The first gap of a non-separable three-dimensional optical lattice, without searching the zone

An atom in the infinite continuum has H = −(∂x² + 1.5∂y² + ∂z²) + V, of period 2π in each coordinate, with

V = −2 C₁ − 2 C₂ − 2.5 C₃ + 0.4 C₄
C₁ = cos x
C₂ = cos y
C₃ = cos z
C₄ = cos x cos y cos z

All quantities are dimensionless, and Eₙ(k) is the nth Bloch level. Bound Δ = min E₂(k) − max E₁(k).

Bounds are rounded outwards (lower ones down, upper ones up). Percentages and bounds on Δ come from the printed numbers.

First compare with separable potentials. For factors in [−1, 1], a product falls short of 1 by at most the sum of their shortfalls, and is at most the mean of their squares. Both bounds are exact at the origin:

−2 + cos x + cos y + cos z ≤ C₄ ≤ 1/2 + (1/6) cos 2x + (1/6) cos 2y + (1/6) cos 2z
V ≥ V₋ = −0.8 − 1.6 cos x − 1.6 cos y − 2.1 cos z
V ≤ V₊ = 0.2 − 2 cos x + (1/15) cos 2x − 2 cos y + (1/15) cos 2y − 2.5 cos z + (1/15) cos 2z

Their bands are sums of one-dimensional bands, whose edges are periodic or antiperiodic levels. Leaving out the constants:

axis | V₋: band 1 starts above | V₋: band 2 starts above | V₊: band 1 ends below
x | −0.779 | 0.625 | −1.043
y | −0.630 | 0.907 | −0.850
z | −1.145 | 0.561 | −1.423

So E₁ ≤ 0.2 − 1.043 − 0.85 − 1.423 = −3.116 and, exciting along x, E₂ ≥ −0.8 + 0.625 − 0.63 − 1.145 = −1.95. That proves Δ ≥ 1.166.

Next put walls at x, y, z = ±π. Every Bloch state is allowed by free (Neumann) walls, and every state within hard (Dirichlet) walls obeys any Bloch condition. So at all k, E₂ is at least the second free level N₂, and E₁ at most the first hard level D₁. The box's states separate by parity. Term by term V ≥ −(2×1 + 2×1 + 2.5×1 + 0.4×1) = −6.9, and subdividing the cell proves V ≥ v = −6.11.

The factor cosⁿ(x/2) vanishes on the walls, and has ⟨−∂x²⟩ = n²/(8n − 4) and ⟨cos hx⟩ = n!²/[(n − h)!(n + h)!]. The product with n = 3, 2 and 3 has kinetic energy 9/20 + 1/2 + 9/20, and ⟨C₁⟩ = 3/4, ⟨C₂⟩ = 2/3, ⟨C₃⟩ = 3/4 and ⟨C₄⟩ = 3/8. So D₁ ≤ −3.158, which with the bound from V₋ gives Δ ≥ 1.208.

N₂ is the least of the second all-even free level and the other parities' lowest ones.

In large bases of sines and cosines, Ritz's method and a Schur complement, with V ≥ −6.11 on the omitted functions, give:

walls | first function | its energy | lowest level | second level
free | 1 | 0 | [−3.262, −3.261] | [−0.720, −0.719]
free | sin(z/2) | 1.5 | [−1.446, −1.445] | –
free | sin(y/2) | 1.375 | [−1.594, −1.593] | –
free | sin(x/2) | 1.25 | [−1.73284, −1.73283] | –
free | sin(y/2) sin(z/2) | 2.875 | [0.331, 0.332] | –
free | sin(x/2) sin(z/2) | 2.75 | [0.163, 0.164] | –
free | sin(x/2) sin(y/2) | 2.625 | [0.067, 0.068] | –
free | sin(x/2) sin(y/2) sin(z/2) | 4.075 | [1.985, 1.986] | –
hard | cos(x/2) cos(y/2) cos(z/2) | −2.325 | [−3.21798, −3.21797] | –

So N₂ ≥ −1.73284, from the sin(x/2) level, D₁ ≤ −3.21797, and Δ ≥ 1.48513. Conversely, E₂ ≤ −1.73283 at k = (1/2, 0, 0) and E₁ ≥ −3.21798 at (1/2, 1/2, 1/2), so Δ ≤ 1.48515. Reflected in the walls, a box's states are Bloch states, and here the walls lose nothing within the precision. Smaller bases, with at least one function for each level, fall short of that upper bound on Δ as follows.

kinetic energy up to | free functions | N₂ ≥ | D₁ ≤ | Δ ≥ | relative shortfall | time
1 | 10 | −5.56 | −2.32 | −3.24 | 318% | 33 ms
2.5 | 28 | −4.50 | −2.32 | −2.18 | 247% | 0.1 s
5 | 65 | −2.57 | −3.14 | 0.57 | 62% | 35 ms
10 | 158 | −1.7375 | −3.2169 | 1.4794 | 0.39% | 38 ms
20 | 400 | −1.73284 | −3.21797 | 1.48513 | 0.0013% | 62 ms

Moving one pair of walls to 0 and 2π gives N₂ ≥ −3.255 and D₁ ≤ −1.704 for x; N₂ ≥ −3.229 and D₁ ≤ −1.586 for y; N₂ ≥ −3.259 and D₁ ≤ −1.412 for z. Each of these fails to separate the bands.